Coupled CH₃ tops in N-iododimethylamine

In N-iododimethylamine (SMILES CN(C)I), top 1 is a CH₃ on N and top 2 a CH₃ on N. Let φᵢ be top i's angle from the potential's minimum, right-handed about the bond that points out to it. With pᵢ = −i∂/∂φᵢ, yᵢ = 1 − cos 3φᵢ and sᵢ = sin 3φᵢ, the model on the torus is, in cm⁻¹,

H = 5.36p₁² + 5.36p₂² + 0.01p₁p₂ + 867y₁ + 867y₂ − 18y₁y₂ − 37s₁s₂.

The potential was fitted to MP2/def2-TZVP energies of relaxed structures (rms error 30 cm⁻¹), and the kinetic terms come from the moments of inertia; the rounded numbers define H. Each pᵢ is conserved modulo 3. Let E(σ₁,σ₂) be the lowest level with pᵢ ≡ σᵢ, and bound E(0,0), E(1,0), E(1,1) and E(1,−1) well enough to order them. All claims are about this model, not about experiment.

Bounds, including derived ones and the separated tops' levels, are rounded outwards (lower ones down, upper ones up), unless marked ≈. The percentage comes from the printed numbers.

First separate the tops, using 0.01p₁p₂ ≥ −0.005(p₁² + p₂²), −18y₁y₂ ≥ −9(y₁² + y₂²) and −37s₁s₂ ≥ −18.5(s₁² + s₂²), with y² = 2y − s². Then H ≥ h₁ + h₂, with h₁ = 5.355p₁² + 849y₁ − 9.5s₁² and h₂ the same for top 2. Plane waves with a bounded tail give their two lowest levels from below: h₁ has 138.541 and 409.55 for σ = 0, and 138.541 and 409.55 for σ = ±1. The sum of the two tops' lowest levels bounds a sector's lowest level. The smaller sum with one top excited, β, bounds its next level.

In every sector the separable bound is 277.082, and β = 548.091.

Against the upper bound E(0,0) ≤ 282.874230 found below, this is 5.79 too low (2.0% of E(0,0), in 300 ms), whereas the product state closest to the last Ritz vector below gives E(0,0) ≤ 282.931, 0.057 higher. Switching on one coupling at a time (uncertified), 0.01p₁p₂ moves the level by −3.0×10⁻⁵ and leaves a slack of 0.13; −18y₁y₂ moves the level by −0.13 and leaves a slack of 0.24; −37s₁s₂ moves the level by −0.053 and leaves a slack of 5.4.

In waves with pᵢ = σᵢ + 3kᵢ, the diagonal is the kinetic energy plus 1716, and the elements for a step in (p₁, p₂) are −424.5 for ±(3, 0), −424.5 for ±(0, 3), 4.75 for ±(3, 3) and −13.75 for ±(3, −3). Keep |kᵢ| ≤ M. The Ritz vector's mean and variance, evaluated exactly, go into Temple's inequality with β. In the table it first beats the separable bound at M = 4, where it is 283.398 − 895.65/(548.091 − 283.398) ≈ 280.01 for E(0,0). Differences between sectors are taken before the levels' bounds are rounded.

M | E(0,0) | E(1,0) − E(0,0) | E(1,1) − E(1,−1) | time
1 | no bound | no bound | no bound | 7 ms
2 | [128, 335] | [−210, 209] | [−219, 219] | 20 ms
3 | [257, 290] | [−34, 33] | [−38, 38] | 30 ms
4 | [280.0, 283.4] | [−3.9, 3.5] | [−4.5, 4.5] | 50 ms
5 | [282.69, 282.90] | [−0.25, 0.21] | [−0.31, 0.31] | 80 ms
6 | [282.8681, 282.8749] | [−0.010, 0.007] | [−0.012, 0.012] | 100 ms
7 | [282.87410, 282.87424] | [−0.00021, 0.00015] | [−0.00029, 0.00029] | 100 ms
8 | [282.874228, 282.874231] | [−2.9×10⁻⁶, 2.1×10⁻⁶] | [−4.3×10⁻⁶, 4.3×10⁻⁶] | 200 ms
9 | [282.874229, 282.874230] | [0.99×10⁻⁷, 1.46×10⁻⁷] | [−4.3×10⁻⁸, 4.3×10⁻⁸] | 200 ms
10 | [282.874229, 282.874230] | [1.2804×10⁻⁷, 1.2835×10⁻⁷] | [−3.0×10⁻¹⁰, 3.0×10⁻¹⁰] | 300 ms
11 | [282.874229, 282.874230] | [1.2823×10⁻⁷, 1.2824×10⁻⁷] | [−1.5×10⁻¹², 1.5×10⁻¹²] | 500 ms
12 | [282.874229, 282.874230] | [1.2823×10⁻⁷, 1.2824×10⁻⁷] | [−6×10⁻¹⁵, 6×10⁻¹⁵] | 500 ms
13 | [282.874229, 282.874230] | [1.2823×10⁻⁷, 1.2824×10⁻⁷] | [−0.3×10⁻¹⁷, 2.5×10⁻¹⁷] | 700 ms

The sign of E(1,0) − E(0,0) is fixed at M = 9 and the sign of E(1,1) − E(1,−1) stays open. The splitting E(1,0) − E(0,0) is 3.8442 to 3.8446 kHz. For independent tops the splittings would add; here the mean of E(1,±1) departs from that by an amount in [−7.8×10⁻¹⁷, −4.4×10⁻¹⁷].

Gaps and ratios use the printed bounds unless stated. Intermediate decimals and uncertified values are each rounded from full precision. The conclusions use the row M = 13.